Choosing N-representability conditions beyond P, Q and G: 6 electrons in 9 orbitals of the singlet [CH]OC#C

The singlet C₃H₂O (SMILES [CH]OC#C, with its heavy atoms numbered from the left). It lies in the xy plane. Bond lengths in Å: C3–C4 1.20; C4–H6 1.05. We keep 6 electrons in 9 localized RHF/6-31G* orbitals, and freeze the other 22. Filled in the mean field: 1 = σ(C4–H6), 2 = π(C3–C4), 3 = πz(C3–C4). Empty: 4 = pz(C1), 5 = π*(C3–C4), 6 = πz*(C3–C4), 7 = σ*(C4–H6), 8 = outer πz(C3–C4), 9 = outer π(C3–C4). Outer orbitals lie beyond the valence shells.

H = Σ h_pq E_pq + ½ Σ (pq|rs)(E_pq E_rs − δ_qr E_ps), where E_pq = a_p†a_q + b_p†b_q, and a and b annihilate up and down electrons. Our bounds are for this finite model, defined by these rounded integrals, with h_pq = h_qp, (pq|rs) = (qp|rs) = (rs|pq) and all others zero. Repulsion integrals under 15 were replaced by their mean field. All energies are in millihartree.
h11 = −2959, h22 = −2553, h33 = −2554, h44 = −886, h55 = −2227, h66 = −2200, h77 = −1961, h88 = −1569, h99 = −1561, h12 = 2, h17 = −345, h25 = 219, h29 = 384, h34 = −107, h36 = 217, h38 = 385, h46 = 84, h48 = −4, h57 = 15, h59 = −111, h68 = −112, h79 = −1
(11|11) = 710, (11|22) = 379, (11|33) = 382, (11|44) = 136, (11|55) = 410, (11|66) = 403, (11|77) = 668, (11|88) = 386, (11|99) = 383, (22|22) = 492, (22|33) = 450, (22|44) = 194, (22|55) = 491, (22|66) = 453, (22|77) = 365, (22|88) = 389, (22|99) = 417, (33|33) = 491, (33|44) = 194, (33|55) = 454, (33|66) = 487, (33|77) = 368, (33|88) = 418, (33|99) = 389, (44|44) = 577, (44|55) = 205, (44|66) = 210, (44|77) = 133, (44|88) = 164, (44|99) = 168, (55|55) = 517, (55|66) = 475, (55|77) = 393, (55|88) = 391, (55|99) = 416, (66|66) = 513, (66|77) = 387, (66|88) = 412, (66|99) = 388, (77|77) = 689, (77|88) = 377, (77|99) = 373, (88|88) = 403, (88|99) = 368, (99|99) = 401
(12|12) = 19, (13|13) = 20, (15|15) = 35, (16|16) = 33, (17|17) = 158, (23|23) = 20, (25|25) = 136, (29|29) = 67, (36|36) = 133, (38|38) = 67, (56|56) = 20, (57|57) = 22, (59|59) = 48, (67|67) = 21, (68|68) = 48, (89|89) = 17
(11|17) = 20, (11|25) = −121, (11|29) = −57, (11|34) = 24, (11|36) = −121, (11|38) = −58, (11|46) = −21, (11|59) = 45, (11|68) = 46, (22|17) = 81, (22|29) = −94, (22|34) = 18, (22|38) = −88, (22|59) = 25, (22|68) = 24, (33|17) = 82, (33|29) = −88, (33|34) = 21, (33|38) = −94, (33|59) = 24, (33|68) = 27, (44|25) = 37, (44|34) = −29, (44|36) = 36, (55|17) = 91, (55|29) = −102, (55|34) = 18, (55|38) = −94, (55|59) = 28, (55|68) = 26, (66|17) = 89, (66|29) = −93, (66|34) = 19, (66|38) = −101, (66|59) = 24, (66|68) = 27, (77|17) = −20, (77|25) = −116, (77|29) = −62, (77|34) = 23, (77|36) = −115, (77|38) = −63, (77|46) = −20, (77|59) = 51, (77|68) = 52, (88|17) = 70, (88|25) = −41, (88|29) = −70, (88|34) = 21, (88|36) = −50, (88|38) = −70, (88|59) = 35, (88|68) = 38, (99|17) = 70, (99|25) = −47, (99|29) = −70, (99|34) = 18, (99|36) = −38, (99|38) = −70, (99|59) = 36, (99|68) = 34
(12|15) = −24, (12|57) = −18, (13|16) = −24, (13|67) = −18, (15|27) = −17, (15|57) = 25, (16|37) = −17, (16|67) = 24, (17|25) = −35, (17|29) = −41, (17|36) = −35, (17|38) = −42, (17|59) = 37, (17|68) = 37, (23|56) = 18, (25|36) = 107, (25|59) = −53, (25|68) = −44, (27|57) = −16, (29|38) = 52, (29|59) = −26, (29|68) = −21, (36|59) = −43, (36|68) = −53, (37|67) = −16, (38|59) = −21, (38|68) = −28, (59|68) = 36

How cheaply can we bound the energy E of the lowest singlet to within 1.5? The variational 2-RDM (two-electron reduced density matrix) lower bound, or bootstrap, is a semidefinite program. Its unknowns are the one- and two-body moments (expectation values), and it minimizes ⟨H⟩ under conditions that the true state meets. The moments that it finds, the minimizer, need not be those of any state. They can be taken real, and averaged over spin rotations and the changes of orbitals' signs that leave H unchanged. We start with the sum rules ⟨N⟩ = 6, ⟨E_pq N⟩ = 6⟨E_pq⟩ and ⟨S²⟩ = 0, and with ⟨O†O⟩ ≥ 0 for every O that removes two electrons (the P condition), adds two (Q) or moves one (G). At each step we try further conditions, going on to larger ones, up to a limit, if none gains much. We shortlist them by their results, and from that list keep the cheapest that meets the target, or else the cheapest that gains at least three quarters as much as the best.

For orbital 1, say, α1 = a1†a1, β1 = b1†b1, α1′ = 1 − α1, n1 = E11, m1 = 2 − n1, S1 is its spin, and z1, s1 and d1 project on zero, single and double occupation. A configuration lists the number of electrons in each orbital. The upper bound comes from a truncated configuration-interaction (CI) trial state, here multireference CISD (up to two electrons moved from 222000000, 211011000 or 202020000), at −9809.84. Its main configurations, with their weights rounded down, are 222000000 93.3%, 211011000 2.1%, 202020000 1.4%, 220002000 1.2%, 022000200 0.54%, 211000011 0.20%. We build several such states with the help of full CI, which is affordable here, and pick one with a small error. Full CI also guides the search, by showing how much is left to gain. Numbers are computed in floating point unless they are called proved. Proved bounds are rounded outwards. Unproved energies and gains can be off by 1 in their last digit, as we round them so that they add up. Working uses the printed numbers, an expectation value given without working uses the unrounded moments, and a 0 may be a small number rounded.

Step 1. P, Q and G give −9820.59, which leaves a gap of 10.75. We show a few of the moments, rounded, in units of 10⁻⁴. We mostly pick ones that differ a lot from the trial state's, or that a test below depends on.
moment | meaning | trial state | minimizer
z1 | σ(C4–H6) empty | 63 | 123
m1m2 | holes in σ(C4–H6) times holes in π(C3–C4) | 33 | 252
m1n7 | holes in σ(C4–H6) times electrons in σ*(C4–H6) | 277 | 459
S2·S3 | spin correlation of π(C3–C4) and πz(C3–C4) | −6 | 43
E71² | a pair from σ(C4–H6) to σ*(C4–H6) | −1492 | −1835
E31E76 | electrons from σ(C4–H6) to πz(C3–C4) and from πz*(C3–C4) to σ*(C4–H6) | 165 | 258
E62E53 | electrons from π(C3–C4) to πz*(C3–C4) and from πz(C3–C4) to π*(C3–C4) | 1406 | 2015
Against the trial state, the minimizer changes the terms of H that move no electrons by +15.1. Among the others, it saves most on moving two electrons from π(C3–C4) and πz(C3–C4) to π*(C3–C4) and πz*(C3–C4) (−6.6), then a pair from σ(C4–H6) to σ*(C4–H6) (−5.4), then a pair from πz(C3–C4) to πz*(C3–C4) (−3.1).
With K = n4 + n5 + n6 + n7 + n8 + n9 electrons excited, ⟨K(K − 1)⟩/⟨K⟩ would be 1 for double excitations alone. It is 1.10 in the trial state and 1.69 in the minimizer, whose excitations come in larger bunches.

Erdahl's T1 condition is ⟨O†O + OO†⟩ ≥ 0 for any sum O of products of three annihilators. The three-body terms cancel. T2 is like T1, but for products of a creator followed by two annihilators. The negative eigenvalues of the whole T1 matrix, over spin orbitals, add up to −1530 in those units, with most weight on products of the orbitals 157 (8%), 236 (7%), 167 (5%) and 235 (5%). Those of T2 add up to −10268, led by 2†17 (3%), 1†17 (2%), 3†17 (2%) and 7†17 (2%).

To find the numbered tests, we scan thousands of simple inequalities at the minimizer, and pick a few that it breaks, favouring short ones with a large estimated gain.

(1) This tests the amplitude for moving two electrons from σ(C4–H6) and π*(C3–C4) to π(C3–C4) and σ*(C4–H6) with the T2 operators u = E21a7, v = E27a1 and w = E57a7, writing (u,v) for ⟨u†v + vu†⟩.
(u,u) = ⟨m1 − ½ m1m2 − ½ m1n7 + ½ m2n7 − 2 S1·S2⟩ = 250 − ½(252) − ½(459) + ½(174) − 2(−11) = 3.5
(v,v) = ⟨m1 − ½ m1m2 − ½ m1n7 + ½ m2n7 − 2 S2·S7⟩ = 250 − ½(252) − ½(459) + ½(174) − 2(−17) = 15.5
(w,w) = ⟨½ n5 + d7 − ½ n5n7⟩ = ½(638) + 102 − ½(169) = 336.5
(u,v) = ⟨−½ m1 + ¼ m1m2 + ¼ m1n7 − ¼ m2n7 + S1·S2 − S1·S7 + S2·S7⟩ = −½(250) + ¼(252) + ¼(459) − ¼(174) + (−11) − (−2) + (−17) = −16.75
(u,w) = ⟨½ E21E75⟩ = ½(259) = 129.5
(v,w) = ⟨−½ E21E75 − ½ E71E25⟩ = −½(259) − ½(−123) = −68
For O = 3u + v − w, (O,O) = 9(3.5) + 15.5 + 336.5 + 6(−16.75) − 6(129.5) − 2(−68) = −358, which is impossible. The trial state gives 316. Mixing in 358/674 ≈ 53% of the trial state would repair it, so alone it can close at most that much of the gap.

(2) An odd number of electrons in σ(C4–H6), π(C3–C4) and σ*(C4–H6) leaves a net spin. With Y = m1 − m2 − n7 + 1 and T = S1 + S2 + S7, Y + 2Tz is odd, so its square is at least 1, and averaging over rotations gives 3Y² + 4T² ≥ 3.
⟨Y²⟩ = ⟨1 + 3 m1 − m2 − n7 + 2 z1 + 2 z2 + 2 d7 − 2 m1m2 − 2 m1n7 + 2 m2n7⟩ = 10000 + 3(250) − 692 − 231 + 2(123) + 2(203) + 2(102) − 2(252) − 2(459) + 2(174) = 9609
⟨T²⟩ = ⟨¾ s1 + ¾ s2 + ¾ s7 + 2 S1·S2 + 2 S1·S7 + 2 S2·S7⟩ = ¾(5) + ¾(287) + ¾(28) + 2(−11) + 2(−2) + 2(−17) = 180
⟨3Y² + 4T² − 3⟩ = 3(9609) + 4(180) − 30000 = −453, which is impossible. The trial state gives 199.

(3) This tests the amplitude for moving two electrons from σ(C4–H6) and π*(C3–C4) to π(C3–C4) and σ*(C4–H6) with the T2 operators u = b1†a1a7, v = b2†a1a5 and w = b3†a1a6.
(u,u) = ⟨α1β1′α7 + α1′β1α7′⟩ = ⟨½ m1 − z1 + ⅔ S1·S7⟩ = ½(250) − 123 + ⅔(−2) ≈ 0.7
(v,v) = ⟨α1β2′α5 + α1′β2α5′⟩ = ⟨½ m1 − ¼ m1m2 − ¼ m1n5 + ¼ m2n5 + ⅓ S1·S2 + ⅓ S1·S5 + ⅓ S2·S5⟩ = ½(250) − ¼(252) − ¼(233) + ¼(1031) + ⅓(−11) + ⅓(10) + ⅓(−184) ≈ 200
(w,w) = ⟨α1β3′α6 + α1′β3α6′⟩ = ⟨½ m1 − ¼ m1m3 − ¼ m1n6 + ¼ m3n6 + ⅓ S1·S3 + ⅓ S1·S6 + ⅓ S3·S6⟩ = ½(250) − ¼(222) − ¼(201) + ¼(978) + ⅓(−5) + ⅓(4) + ⅓(−185) ≈ 202
(u,v) = ⟨−a7†b2†b1a5⟩ = ⟨−⅓ E21E75 − ⅙ E71E25⟩ = −⅓(259) − ⅙(−123) ≈ −66
(u,w) = ⟨−a7†b3†b1a6⟩ = ⟨−⅓ E31E76 − ⅙ E71E36⟩ = −⅓(258) − ⅙(−122) ≈ −66
(v,w) = ⟨−a6†b2†b3a5⟩ = ⟨−⅓ E23E65 − ⅙ E63E25⟩ = −⅓(−371) − ⅙(839) ≈ −16.2
For O = 5u + v + w, (O,O) = 25(0.7) + 200 + 202 + 10(−66) + 10(−66) + 2(−16.2) ≈ −933, which is impossible. The trial state gives 82.

T2′ extends T2 by letting each of its two squares add its own single annihilators, on any of the same orbitals, to O. Braces limit O to some orbitals. Three sets in braces give the orbitals for each of O's three factors. Doublet or quartet limits O to that spin. We can ask that a few orbitals have a positive reduced density matrix, with only the electron numbers and spins that the other orbitals can complete. Its higher moments are new unknowns, shared with any other condition on those orbitals.
A condition's cost is its number of Lagrange multipliers: one for an equation or inequality, and r(r + 1)/2 for each spin block with r rows, which makes 10044 for P, Q and G. Its least eigenvalue is that of its matrix at the current minimizer, in the moments' units, with a row for each distinct product of operators. Its gain is the rise in the bound when we add it and solve again. A density matrix has a row for each allowed state. Higher moments are chosen to make the least eigenvalue as large as possible, even where kept conditions share them.
To search for good orbitals for a type of condition, we estimate the gains of many choices, solve with up to three of the most promising, and list the best. Other candidates may just take the orbitals of a numbered test. In all we solve with 14 conditions, and list 11.
condition | cost | least eigenvalue | gain
(1) alone | 1 | – | 0.14
(3) alone | 1 | – | 1.26
(1) with any coefficients | 6 | −42 | 0.15
density matrix of {1,2,7} | 105 | −3.1 | 0.79
T2 on {1,2,3}†{1}{5,6,7} | 216 | −38 | 1.40
(2) for every choice of orbitals | 252 | – | 0.10
quartet T2 on {1,2,5,7} | 300 | −40 | 2.15
quartet T2 on {1,3,6,7} | 300 | −34 | 2.02
T1 on {1,5,6}{1,5,6}{2,3,7} | 423 | −45 | 2.36
T2′ on {1,2,5,9}†{7}{1,5,7} | 501 | −34 | 1.37
density matrices of all pairs | 540 | −4.5 | 0.10
We keep quartet T2 on {1,2,5,7}, and the gap falls to 8.60.

Step 2.
moment | meaning | trial state | minimizer
m1n7 | holes in σ(C4–H6) times electrons in σ*(C4–H6) | 277 | 394
m3n6 | holes in πz(C3–C4) times electrons in πz*(C3–C4) | 805 | 981
S2·S3 | spin correlation of π(C3–C4) and πz(C3–C4) | −6 | 51
S5·S6 | spin correlation of π*(C3–C4) and πz*(C3–C4) | −7 | 48
E62E53 | electrons from π(C3–C4) to πz*(C3–C4) and from πz(C3–C4) to π*(C3–C4) | 1406 | 2129
⟨K(K − 1)⟩/⟨K⟩ is 1.58, against 1.10 in the trial state.

The negative eigenvalues of T1 add up to −1057, led by 236 (8%), 336 (7%), 117 (6%) and 136 (6%). Those of T2 add up to −7399, led by 7†36 (3%), 6†17 (3%), 3†17 (3%) and 6†36 (3%).

(4) An odd number of electrons in πz*(C3–C4) and outer πz(C3–C4) leaves a net spin. With Y = 2 m3 − n6 − n8 − 1 and T = S6 − S8, Y + 2Tz is odd, so 3Y² + 4T² ≥ 3.
⟨Y²⟩ = ⟨1 + 3 n6 + 3 n8 + 8 z3 + 2 d6 + 2 d8 − 4 m3n6 − 4 m3n8 + 2 n6n8⟩ = 10000 + 3(609) + 3(68) + 8(185) + 2(181) + 2(15) − 4(981) − 4(100) + 2(33) = 9645
⟨T²⟩ = ⟨¾ s6 + ¾ s8 − 2 S6·S8⟩ = ¾(246) + ¾(37) − 2(6) ≈ 200
⟨3Y² + 4T² − 3⟩ = 3(9645) + 4(200) − 30000 = −265, which is impossible. The trial state gives 95.

(5) X = m1 − n7, or 2 less the electrons in σ(C4–H6) and σ*(C4–H6), takes integer values, so X² ≥ X.
⟨X⟩ = ⟨m1 − n7⟩ = 244 − 203 = 41
⟨X²⟩ = ⟨m1 + n7 + 2 z1 + 2 d7 − 2 m1n7⟩ = 244 + 203 + 2(99) + 2(81) − 2(394) = 19
⟨½X(X − 1)⟩ = ½(19) − ½(41) = −11, which is impossible. The trial state gives 5.6.

We solve with 13 conditions, and list 9.
condition | cost | least eigenvalue | gain
(5) for every choice of orbitals | 36 | – | 0.14
T1 on {1,6}{1,6}{3,7} | 39 | −29 | 0.77
quartet T2 on {3,6,7} | 45 | −33 | 0.43
density matrix of {3,6,8} | 105 | −1.1 | 0.29
T2 on {6,7}†{1,3}{6,7} | 172 | −17 | 0.24
(4) for every choice of orbitals | 252 | – | 0.15
T2′ on {1,6}†{1,6}{3,7} | 336 | −28 | 0.57
quartet T2 on {1,3,6,7,8}†{1,6,7}{3,6,7} | 465 | −34 | 1.45
density matrices of all pairs | 540 | −1.3 | 0.14
We keep quartet T2 on {1,3,6,7,8}†{1,6,7}{3,6,7}, and the gap falls to 7.15.

Step 3.
moment | meaning | trial state | minimizer
m2n5 | holes in π(C3–C4) times electrons in π*(C3–C4) | 879 | 1006
S2·S6 | spin correlation of π(C3–C4) and πz*(C3–C4) | 6 | −58
S3·S5 | spin correlation of πz(C3–C4) and π*(C3–C4) | 6 | −59
S5·S6 | spin correlation of π*(C3–C4) and πz*(C3–C4) | −7 | 48
E62E53 | electrons from π(C3–C4) to πz*(C3–C4) and from πz(C3–C4) to π*(C3–C4) | 1406 | 2027
⟨K(K − 1)⟩/⟨K⟩ is 1.46, against 1.10 in the trial state.

The negative eigenvalues of T1 add up to −676, led by 236 (10%), 235 (9%), 336 (6%) and 225 (6%). Those of T2 add up to −5066, led by 5†26 (2%), 7†17 (2%), 5†25 (2%) and 6†35 (2%).

(6) This tests the amplitude for moving two electrons from πz(C3–C4) and π*(C3–C4) to π(C3–C4) and πz*(C3–C4) with the T2 operators u = E65a2, v = E32a2 and w = E62a5.
(u,u) = ⟨n5 − ½ m2n5 + ½ m2n6 − ½ n5n6 − 2 S5·S6⟩ = 33
(v,v) = ⟨½ m3 + z2 − ½ m2m3⟩ = 338
(w,w) = ⟨n5 − ½ m2n5 + ½ m2n6 − ½ n5n6 − 2 S2·S6⟩ = 245
(u,v) = ⟨½ E23E65⟩ = −171
(u,w) = ⟨−½ n5 + ¼ m2n5 − ¼ m2n6 + ¼ n5n6 − S2·S5 + S2·S6 + S5·S6⟩ = 102
(v,w) = ⟨−½ E23E65 − ½ E63E25⟩ = −238
For O = 4u + 3v + w, (O,O) = 16(33) + 9(338) + 245 + 24(−171) + 8(102) + 6(−238) = −901, which is impossible. The trial state gives 373. So alone it can close at most 901/1274 ≈ 71% of the gap.

We solve with 24 conditions, and list 12. From a long list like this one we also drop some at random, but never the best of all.
condition | cost | least eigenvalue | gain
(6) alone | 1 | – | 0.17
T2 on {3,6}†{2}{2,5} | 24 | −29 | 0.18
T1 on {1,6}{1,6}{3,7} | 39 | −5.4 | 0.05
quartet T2 on {3,5,6}†{2,5,6}{3,5,6} | 171 | −27 | 0.23
density matrices of {1,5,7}, {1,6,7}, {2,5,9} and {3,6,8} | 420 | −0.75 | 0.61
T1 on {1,2,3}{1,2,3}{5,6,7} | 423 | −30 | 0.37
density matrices of all pairs | 540 | −1.5 | 0.11
T1 on {2,3,5,6,8} | 875 | −33 | 0.49
T1 on {5,6,7}{1,2,3,6}{1,2,3,6} | 1110 | −30 | 0.62
density matrices of {1,5,6,7} and {2,3,5,6} | 1804 | −1.1 | 1.65
quartet T2 on {2,5,6,7}†{1,5,6,7}{2,3,5,6,7,9} | 2628 | −25 | 0.80
T1 on {1,2,3,5,6,7} | 2695 | −32 | 1.05
The last addition has cut the gain of T1 on {1,6}{1,6}{3,7} from 0.77 to 0.05. We keep the density matrices of {1,5,6,7} and {2,3,5,6}, and the gap falls to 5.50.

Step 4.
moment | meaning | trial state | minimizer
m2n5 | holes in π(C3–C4) times electrons in π*(C3–C4) | 879 | 949
m2n9 | holes in π(C3–C4) times electrons in outer π(C3–C4) | 72 | 94
S2·S6 | spin correlation of π(C3–C4) and πz*(C3–C4) | 6 | −39
S3·S5 | spin correlation of πz(C3–C4) and π*(C3–C4) | 6 | −40
E62E53 | electrons from π(C3–C4) to πz*(C3–C4) and from πz(C3–C4) to π*(C3–C4) | 1406 | 2046
Against the trial state, the minimizer changes the terms of H that move no electrons by +10.0. Among the others, it saves most on moving two electrons from π(C3–C4) and πz(C3–C4) to π*(C3–C4) and πz*(C3–C4) (−5.4).
⟨K(K − 1)⟩/⟨K⟩ is 1.36, against 1.10 in the trial state.

The negative eigenvalues of T1 add up to −340, led by 336 (8%), 225 (7%), 235 (7%) and 236 (7%). Those of T2 add up to −3149, led by 7†17 (2%), 1†17 (2%), 2†17 (2%) and 3†17 (2%).

(7) An odd number of electrons in π*(C3–C4) and outer π(C3–C4) leaves a net spin. With Y = 2 m2 − n5 − n9 − 1 and T = S5 − S9, Y + 2Tz is odd, so 3Y² + 4T² ≥ 3.
⟨Y²⟩ = ⟨1 + 3 n5 + 3 n9 + 8 z2 + 2 d5 + 2 d9 − 4 m2n5 − 4 m2n9 + 2 n5n9⟩ = 10000 + 3(614) + 3(65) + 8(174) + 2(168) + 2(14) − 4(949) − 4(94) + 2(20) = 9661
⟨T²⟩ = ⟨¾ s5 + ¾ s9 − 2 S5·S9⟩ = ¾(279) + ¾(37) − 2(2) = 233
⟨3Y² + 4T² − 3⟩ = 3(9661) + 4(233) − 30000 = −85, which is impossible. The trial state gives 99. So alone it can close at most 85/184 ≈ 46% of the gap.

We solve with 19 conditions, and list 12.
condition | cost | least eigenvalue | gain
(7) alone | 1 | – | 0.02
T1 on {1,3,6,7,8} | 875 | −15 | 0.20
density matrix of {1,2,5,7} | 902 | −0.45 | 0.69
T1 on {1,2,3}{1,2,3}{2,3,5,6,7,8,9} | 1567 | −6.7 | 0.03
T1 on {1,2,3,5,6,7} | 2695 | −9.3 | 0.22
T2′ on {1,3,5,6,7}†{1,7}{1,2,3,7} | 2953 | −18 | 0.45
quartet T2 on {1,2,3,5,6,7} | 4095 | −15 | 0.82
T1 on {1,2,7,9}{3,5,6,7}{1,2,3,5,6,9} | 5217 | −13 | 0.39
T1 on {2,3,4,5,6,7,8,9} | 15792 | −11 | 0.26
T2′ on {1,2,3,5,6,7,8}†{1,7}{1,3,5,6,7,8,9} | 20023 | −30 | 1.15
all of T1 | 32490 | −22 | 1.07
T2′ on {1,2,3,6,7}†{1,2,3,5,6,7,9}{1,2,3,5,6,7,9} | 39235 | −47 | 1.72
We keep T2′ on {1,2,3,6,7}†{1,2,3,5,6,7,9}{1,2,3,5,6,7,9}, and the gap falls to 3.78.

Step 5.
moment | meaning | trial state | minimizer
m3 | holes in πz(C3–C4) | 575 | 622
n6 | electrons in πz*(C3–C4) | 525 | 577
m1n8 | holes in σ(C4–H6) times electrons in outer πz(C3–C4) | 11 | 57
E63² | a pair from πz(C3–C4) to πz*(C3–C4) | −2276 | −2425
E52E63 | electrons from π(C3–C4) to π*(C3–C4) and from πz(C3–C4) to πz*(C3–C4) | −2991 | −3106

The negative eigenvalues of T1 add up to −112, led by 138 (20%), 336 (12%), 118 (9%) and 338 (9%). Those of T2 add up to −939, led by 5†25 (4%), 6†38 (3%), 6†36 (3%) and 7†18 (3%).

Three-positivity is ⟨O†O⟩ ≥ 0 for every O with terms of degree one and three, with the three-body moments as new unknowns.
condition | cost | least eigenvalue | gain
quartet T2 on {2,3,5,6,7,8,9} | 10878 | −6.8 | 0.27
T1 on {1,2,5,6,7}{1,2,3,7,8,9}{2,3,5,6,7,8,9} | 14101 | −11 | 0.24
T2′ on {1,2,3,5,6,7,8}†{1,7}{1,3,5,6,7,8,9} | 20023 | −9.9 | 0.20
three-positivity on {2,3,5,6,8} | 21330 | −6.8 | 0.45
We keep three-positivity on {2,3,5,6,8}, and the gap falls to 3.33.

Step 6.
moment | meaning | trial state | minimizer
m3 | holes in πz(C3–C4) | 575 | 619
n6 | electrons in πz*(C3–C4) | 525 | 565
m2n5 | holes in π(C3–C4) times electrons in π*(C3–C4) | 879 | 923
m2n9 | holes in π(C3–C4) times electrons in outer π(C3–C4) | 72 | 94
E63² | a pair from πz(C3–C4) to πz*(C3–C4) | −2276 | −2399

The negative eigenvalues of T2 add up to −541, led by 5†25 (3%), 6†36 (3%), 9†25 (2%) and 7†18 (2%).

(8) An odd number of electrons in π(C3–C4), π*(C3–C4), σ*(C4–H6) and outer π(C3–C4) leaves a net spin. With Y = m2 − n5 − n7 − n9 + 1 and T = S2 + S5 + S7 + S9, Y + 2Tz is odd, so 3Y² + 4T² ≥ 3.
⟨Y²⟩ = ⟨1 + 3 m2 − n5 − n7 − n9 + 2 z2 + 2 d5 + 2 d7 + 2 d9 − 2 m2n5 − 2 m2n7 − 2 m2n9 + 2 n5n7 + 2 n5n9 + 2 n7n9⟩ = 10000 + 3(649) − 587 − 179 − 65 + 2(183) + 2(169) + 2(62) + 2(14) − 2(923) − 2(49) − 2(94) + 2(24) + 2(5) + 2(12) = 9922
⟨T²⟩ = ⟨¾ s2 + ¾ s5 + ¾ s7 + ¾ s9 + 2 S2·S5 + 2 S2·S7 + 2 S2·S9 + 2 S5·S7 + 2 S5·S9 + 2 S7·S9⟩ = ¾(282) + ¾(249) + ¾(55) + ¾(38) + 2(−174) + 2(1) + 2(−27) + 2(−12) + 2(−2) + 2(0) = 40
⟨3Y² + 4T² − 3⟩ = 3(9922) + 4(40) − 30000 = −74, which is impossible. The trial state gives 4.

We solve with 6 conditions, and list 5.
condition | cost | least eigenvalue | gain
(8) alone | 1 | – | 0.01
density matrix of {2,5,7,9} | 902 | −0.06 | 0.09
three-positivity on {1,2,5,9} | 5732 | −1.1 | 0.09
T2 on {2,5,6,8,9}†{5,6,8,9}{2,3,5,6,8} | 14575 | −2.7 | 0.11
quartet T2 | 52650 | −4.9 | 0.31
We keep quartet T2, and the gap falls to 3.02.

Step 7.
moment | meaning | trial state | minimizer
m2 | holes in π(C3–C4) | 611 | 645
m3 | holes in πz(C3–C4) | 575 | 620
n6 | electrons in πz*(C3–C4) | 525 | 565
E63² | a pair from πz(C3–C4) to πz*(C3–C4) | −2276 | −2390
E52E63 | electrons from π(C3–C4) to π*(C3–C4) and from πz(C3–C4) to πz*(C3–C4) | −2991 | −3068
Against the trial state, the minimizer changes the terms of H that move no electrons by +6.4. Among the others, it saves most on moving two electrons from π(C3–C4) and πz(C3–C4) to π*(C3–C4) and πz*(C3–C4) (−1.6), then a pair from πz(C3–C4) to πz*(C3–C4) (−1.5), then a pair from σ(C4–H6) to σ*(C4–H6) (−0.9).

The negative eigenvalues of T2 add up to −173, led by 5†25 (8%), 6†36 (5%), 9†25 (3%) and 5†26 (3%).

condition | cost | least eigenvalue | gain
density matrices of all pairs | 540 | 0 | 0.00
T2 on {2,5,9}†{2,5,8,9}{2,3,5,6,8} | 5274 | −0.65 | 0.01
T2 on {2,5,6,8,9}†{5,6,8,9}{2,3,5,6,8} | 14575 | −0.60 | 0.01
three-positivity on {1,2,5,7,9} | 21330 | −2.2 | 0.16
T2′ on {2,3,5,6,7,8,9}†{1,2,3,5,6}{1,2,3,4,5,6} | 40281 | −9.6 | 0.88
We keep T2′ on {2,3,5,6,7,8,9}†{1,2,3,5,6}{1,2,3,4,5,6}, and the gap falls to 2.14.

Step 8.
moment | meaning | trial state | minimizer
m3 | holes in πz(C3–C4) | 575 | 620
n6 | electrons in πz*(C3–C4) | 525 | 560
m1m3 | holes in σ(C4–H6) times holes in πz(C3–C4) | 28 | 65
E63² | a pair from πz(C3–C4) to πz*(C3–C4) | −2276 | −2373
E52E63 | electrons from π(C3–C4) to π*(C3–C4) and from πz(C3–C4) to πz*(C3–C4) | −2991 | −3047

The negative eigenvalues of T1 add up to −22, led by 225 (17%), 336 (14%), 136 (11%) and 235 (10%).

condition | cost | least eigenvalue | gain
T1 on {1,3,5,6,7}{1,2,5,6,7,8,9}{2,3,5,6,7,8,9} | 14420 | −4.3 | 0.05
T1 on {1,2,3,5,6,7,8,9} | 15792 | −4.4 | 0.05
three-positivity on {1,2,5,7,9} | 21330 | −1.6 | 0.08
We keep three-positivity on {1,2,5,7,9}, and the gap falls to 2.06.

We stop here, at our limit of eight steps.

These eight additions cost 177395, and fall short of the target. Leaving out each addition in turn would lose 0.00, 0.00, 0.03, 0.05, 0.02, 0.03, 0.80 and 0.08. For comparison, P, Q and G would leave 5.00 with all of T1 at a cost of 32490, or 1.42 with all of T2′ at a cost of 332028.

For the conditions that we kept, the Lagrange multipliers write H as a constant plus terms with nonnegative expectation values (a sum-of-squares certificate, too long to print). Rounding them and the trial state, checking in exact arithmetic and rounding the result outwards proves −9811.90 ≤ E ≤ −9809.83.
Evaluating the certificate in the trial state shows where the remaining gap is, rounded so as to add up: 0.03 in P, 0.01 in Q, 0.82 in G, 0.03 in the density matrices of {1,5,6,7} and {2,3,5,6}, 0.12 in T2′ on {1,2,3,6,7}†{1,2,3,5,6,7,9}{1,2,3,5,6,7,9}, 0.07 in three-positivity on {2,3,5,6,8}, 0.08 in quartet T2, 0.80 in T2′ on {2,3,5,6,7,8,9}†{1,2,3,5,6}{1,2,3,4,5,6} and 0.10 in three-positivity on {1,2,5,7,9}. The other conditions have under 0.01 each. Full CI gives −9810.64, so 0.80 of the gap is the trial state's own error.